Choosing moments to bound the energy of a seven-site cluster with nine bonds in the Hubbard model

The seven sites have one orbital each, and the nine bonds are 1–2–3–4, 5–6–7, 1–3, 1–7, 2–5 and 2–6. The Hamiltonian is H = −t Σ hᵢⱼ + U Σ nᵢ↑nᵢ↓, where hᵢⱼ = Σσ (c†ᵢσ cⱼσ + h.c.) hops along a bond. Here t = 1 and U = 8, so energies are in units of t.

E₀ is the lowest energy of this finite lattice model with six electrons. Which of 11 families of constraints raise a lower bound on it most?

Bounds are rounded outwards (lower ones down, upper ones up). Unless stated otherwise, gaps and percentages come from the printed numbers.

The one-electron levels are −2.861, −1.254, −0.618, 0, 1.115, 1.618 and 2, so six free electrons close a shell below a gap of 0.618, at a total of −9.47. With the interaction, the best determinant found, which breaks spin symmetry with |n↑ − n↓| up to 0.96, gives E₀ ≤ −3.54962, and a Lanczos vector of spin 0 over 1225 determinants gives E₀ ≤ −4.74974. Their difference, 1.20012, serves as the correlation energy.

A ground state makes the matrix ⟨A†B⟩ positive semidefinite for A, B in any list of operators, and has ⟨A†(Σnᵢ − 6)⟩ = 0, so the least ⟨H⟩ under these conditions is a lower bound. The first list has 1, cᵢσ, nᵢ, nᵢ↑nᵢ↓, cᵢ↑cᵢ↓, the spins Sᵢ and their adjoints. Averaging over spin rotations leaves 161 unknown moments, and the bound is −9.44733. No state has the optimal moments found. They make site 7 empty, single and double with probabilities p₀ = 0.000, p₁ = 1.000 and p₂ = 0.000, for which Cauchy–Schwarz limits √(⟨h₁₇⟩² + ⟨h₆₇⟩²) to √(8p₁)(√p₀ + √p₂) = 0.00, yet they have √(1.518² + 0.694²) = 1.67.

At site 1 the equations of motion are
  [c₁↑, H] = −c₂↑ − c₃↑ − c₇↑ + 8n₁↓c₁↑,
  [n₁↓c₁↑, H] = 8n₁↓c₁↑ − (n₁↓c₂↑ − S⁻₁c₂↓ + c†₂↓c₁↑c₁↓) − (n₁↓c₃↑ − S⁻₁c₃↓ + c†₃↓c₁↑c₁↓) − (n₁↓c₇↑ − S⁻₁c₇↓ + c†₇↓c₁↑c₁↓).
They suggest some of these 11 candidates, each taken together with adjoints, spin-rotated images and i ↔ j:
- Hubbard operators: nᵢ↓cᵢ↑ on the 7 sites
- hops: Σσ c†ᵢσ cⱼσ on the 9 bonds
- spin-flip hops: c†ᵢ↑cⱼ↓ on the 9 bonds
- spin-dressed electrons: Sᶻᵢcⱼ↑ + S⁻ᵢcⱼ↓ on the 9 bonds
- charge-dressed electrons: nᵢcⱼ↑ on the 9 bonds
- pair-dressed holes: c†ⱼ↓cᵢ↑cᵢ↓ on the 9 bonds
- exchange operators: Sᵢ·Sⱼ on the 9 bonds
- distant spin dressings: Sᶻᵢcₖ↑ + S⁻ᵢcₖ↓ on the 9 pairs i, k two bonds apart
- distant pairs: cᵢσ cₖσ′ on the 9 pairs i, k two bonds apart
- three-site density matrices: ρ ⪰ 0 on the 13 connected triples
- stationarity conditions: ⟨[H, A†B]⟩ = 0, true of any eigenstate, for A and B of the form cᵢ↑ or nᵢ↓cᵢ↑

Each round tries every candidate left. The table gives the share of the remaining gap that it closes, and the best is kept. A row ends when its family is kept. We stop after six rounds. Figures for sets whose bounds aren't printed use unrounded values.

candidate | round 1 | round 2 | round 3 | round 4 | round 5 | round 6
Hubbard operators | 79% | 51%
hops | 40% | 9% | 8% | 0.2% | 1% | 0.3%
spin-flip hops | 0.3% | 12% | <0.1% | 0% | 0% | 0%
spin-dressed electrons | 0% | 41% | 42%
charge-dressed electrons | 36% | 9% | 8% | 10% | 12% | 16%
pair-dressed holes | 44% | 15% | 10% | 13% | 13%
exchange operators | 0% | 10% | 1% | 0% | <0.1% | <0.1%
distant spin dressings | 0% | 3% | 21% | 29%
distant pairs | 2% | 4% | 3% | 0.1% | 0% | 0%
three-site density matrices | 79%
stationarity conditions | 0% | 6% | 11% | 8% | 5% | 5%

round | added | moments | largest block | seconds for the kept set | E₀ ≥ | gap/correlation energy
1 | three-site density matrices | 1099 | 14 | 1.0 | −5.73514 | 82%
2 | Hubbard operators | 1108 | 14 | 1.1 | −5.23308 | 40%
3 | spin-dressed electrons | 1252 | 32 | 2.4 | −5.02992 | 23%
4 | distant spin dressings | 1669 | 50 | 3.3 | −4.94820 | 17%
5 | pair-dressed holes | 2079 | 68 | 5.0 | −4.92337 | 14%
6 | charge-dressed electrons | 2641 | 86 | 9.9 | −4.89483 | 12%

The spin-dressed electrons work together with the three-site density matrices: they raise the bound by under 0.001 in round 1, but by 0.400 in round 2. Once the three-site density matrices are in, the gain from Hubbard operators falls from 3.704 to 0.50206. Leaving one family out of the final set multiplies its gap by 1.27 (three-site density matrices), 2.5 (Hubbard operators), 1.99 (spin-dressed electrons), 1.44 (distant spin dressings), 1.20 (pair-dressed holes) and 1.20 (charge-dressed electrons).

Here are some uncertified moments of the optima found, beside the trial state's.

moment | round 1 | round 2 | round 6 | trial state
⟨n₁⟩ | 0.840 | 0.847 | 0.857 | 0.874
⟨n₂⟩ | 0.763 | 0.746 | 0.733 | 0.700
⟨n₃⟩ | 0.878 | 0.879 | 0.856 | 0.854
⟨n₄⟩ | 0.942 | 0.968 | 0.960 | 0.967
⟨n₅⟩ | 0.844 | 0.853 | 0.853 | 0.840
⟨n₆⟩ | 0.836 | 0.813 | 0.830 | 0.822
⟨n₇⟩ | 0.897 | 0.895 | 0.912 | 0.942
⟨n₁↑n₁↓⟩ | 0.039 | 0.035 | 0.034 | 0.039
⟨n₂↑n₂↓⟩ | 0.035 | 0.038 | 0.036 | 0.036
⟨n₃↑n₃↓⟩ | 0.048 | 0.042 | 0.039 | 0.039
⟨n₄↑n₄↓⟩ | 0.023 | 0.016 | 0.014 | 0.012
⟨n₅↑n₅↓⟩ | 0.026 | 0.027 | 0.028 | 0.029
⟨n₆↑n₆↓⟩ | 0.037 | 0.034 | 0.032 | 0.033
⟨n₇↑n₇↓⟩ | 0.035 | 0.021 | 0.016 | 0.015
⟨h₁₂⟩ | 0.821 | 0.735 | 0.683 | 0.661
⟨h₁₃⟩ | 0.875 | 0.856 | 0.836 | 0.861
⟨h₁₇⟩ | 0.842 | 0.683 | 0.600 | 0.569
⟨h₂₃⟩ | 0.882 | 0.818 | 0.761 | 0.751
⟨h₂₅⟩ | 0.773 | 0.824 | 0.791 | 0.793
⟨h₂₆⟩ | 0.821 | 0.784 | 0.729 | 0.802
⟨h₃₄⟩ | 0.895 | 0.693 | 0.641 | 0.586
⟨S₁·S₂⟩ | −0.190 | −0.130 | −0.112 | −0.091
⟨S₁·S₃⟩ | −0.244 | −0.279 | −0.294 | −0.338
⟨S₁·S₇⟩ | −0.298 | −0.248 | −0.211 | −0.284
⟨S₂·S₃⟩ | −0.232 | −0.200 | −0.129 | −0.108
⟨S₂·S₅⟩ | −0.160 | −0.218 | −0.173 | −0.131
⟨S₂·S₆⟩ | −0.170 | −0.154 | −0.096 | −0.118

With the multipliers checked in interval arithmetic, the families kept give −4.89483 ≤ E₀ ≤ −4.74974. For other values of U, here is the bracket with the first list and Hubbard operators, and the share of it that one more family closes.

U | −8 | −2 | 1 | 2 | 4 | 16
E₀ ≤ | −26.767 | −12.650 | −8.259 | −7.311 | −6.026 | −3.838
E₀ ≥ | −27.506 | −12.948 | −8.396 | −7.698 | −6.764 | −4.894
hops | 0% | 0% | 0% | 0% | 0% | 0%
spin-flip hops | 0% | 0% | 0% | 0% | 0% | 0%
spin-dressed electrons | 12% | 25% | 60% | 58% | 56% | 57%
charge-dressed electrons | 34% | 32% | 20% | 12% | 12% | 34%
pair-dressed holes | 16% | 17% | 11% | 6% | 4% | 3%
exchange operators | 0% | 0% | 0% | 0% | 0% | 0%
distant spin dressings | 3% | 26% | 54% | 48% | 41% | 37%
distant pairs | 0% | 0% | 0% | 0% | 0% | 0%
three-site density matrices | 31% | 20% | 32% | 36% | 40% | 64%
stationarity conditions | 1% | 0.3% | 1% | 0.4% | 1% | 0.5%